Is the ground state in a magnetic field rotationally symmetric?

(a) A particle in the plane has H = −∇² − BL + B²r²/4 + v, with L its angular momentum, B = 3 and v = 2r + 8/r². Let E(m) be its lowest energy with L = m. Without a field the ground state has m = 0. Prove or refute that it still has.
(b) As in (a), with B = 10.

Bounds are rounded outwards (lower ones down, upper ones up). Differences and percentages come from the rounded numbers as printed.

(a) For ψ = rᵐe^(imθ)f(r) with m ≥ 0, f is a radial function in 2m + 2 dimensions with V = v + B²r²/4 − mB, and E(−m) = E(m) + 2mB.

For m = 5, V = 9r²/4 + 2r − 15 + 8/r². Take f = φ = r⁶ e^(−6r), so that f′/φ = 6/r − 6. Averaging over the normalized φ², ⟨rⁿ⁺¹⟩/⟨rⁿ⟩ = (n + 24)/12, so ⟨1/r²⟩ = 72/253, ⟨1/r⟩ = 12/23, ⟨r⟩ = 2 and ⟨r²⟩ = 25/6. Then
  kinetic = ⟨36 − 72/r + 36/r²⟩ = 36 − 864/23 + 2592/253 = 2196/253
  potential = ⟨9r²/4 + 2r − 15 + 8/r²⟩ = 75/8 + 4 − 15 + 576/253 = 1319/2024
and E(5) ≤ 2196/253 + 1319/2024 = 1717/184 < 9.34.

For m = 0, V = 9r²/4 + 2r + 8/r². For real W(r), integrating ‖ψ′ + Wψ‖² by parts gives H = A†A + U, with A = d/dr + W and U = V + div W − W², where div W = W′ + W/r (it is enough to treat ψ that vanish near r = 0). As A†A ≥ 0, E(0) ≥ inf U, and a number lies under U if the difference can be written with no negative term. With W = ar, U = (9/4 − a²)r² + 2r + 2a + 8/r², and inf U is largest near a = 0.578. For W = r,
  div W = 2 and W² = r²
  U = 5r²/4 + 2r + 2 + 8/r²
  r²(U − 111/10) = 5r⁴/4 + 2r³ − 91r²/10 + 8 = (r − 7/5)²(5r²/4 + 11r/2 + 77/20) + 227/500 ≥ 0
so E(0) ≥ 111/10 = 11.1.

So the claim is false. Uncertified, the levels for m = 0 to 5 are 14.479, 12.067, 10.648, 9.876, 9.478 and 9.294. The proved E(0) − E(5) ≥ 11.1 − 9.34 = 1.76 is 34% of the numerical difference.

(b) For m = 5, V = 25r² + 2r − 50 + 8/r². Take f = φ = r⁵ e^(−10r), so that f′/φ = 5/r − 10. Averaging over the normalized φ², ⟨rⁿ⁺¹⟩/⟨rⁿ⟩ = (n + 22)/20, so ⟨1/r²⟩ = 20/21, ⟨1/r⟩ = 20/21, ⟨r⟩ = 11/10 and ⟨r²⟩ = 253/200. Then
  kinetic = ⟨100 − 100/r + 25/r²⟩ = 100 − 2000/21 + 500/21 = 200/7
  potential = ⟨25r² + 2r − 50 + 8/r²⟩ = 253/8 + 11/5 − 50 + 160/21 = −7187/840
and E(5) ≤ 200/7 − 7187/840 = 16813/840 < 20.02.

For m = 0, V = 25r² + 2r + 8/r². With W = ar, U = (25 − a²)r² + 2r + 2a + 8/r², and inf U is largest near a = 1.71. For W = 2r,
  div W = 4 and W² = 4r²
  U = 21r² + 2r + 4 + 8/r²
  r²(U − 239/8) = 21r⁴ + 2r³ − 207r²/8 + 8 = (r − 3/4)²(21r² + 67r/2 + 201/16) + 239/256 ≥ 0
so E(0) ≥ 239/8 > 29.87.

So the claim is false. Uncertified, the levels for m = 0 to 5 are 39.969, 31.725, 26.469, 23.197, 21.107 and 19.716. The proved E(0) − E(5) ≥ 29.87 − 20.02 = 9.85 is 49% of the numerical difference.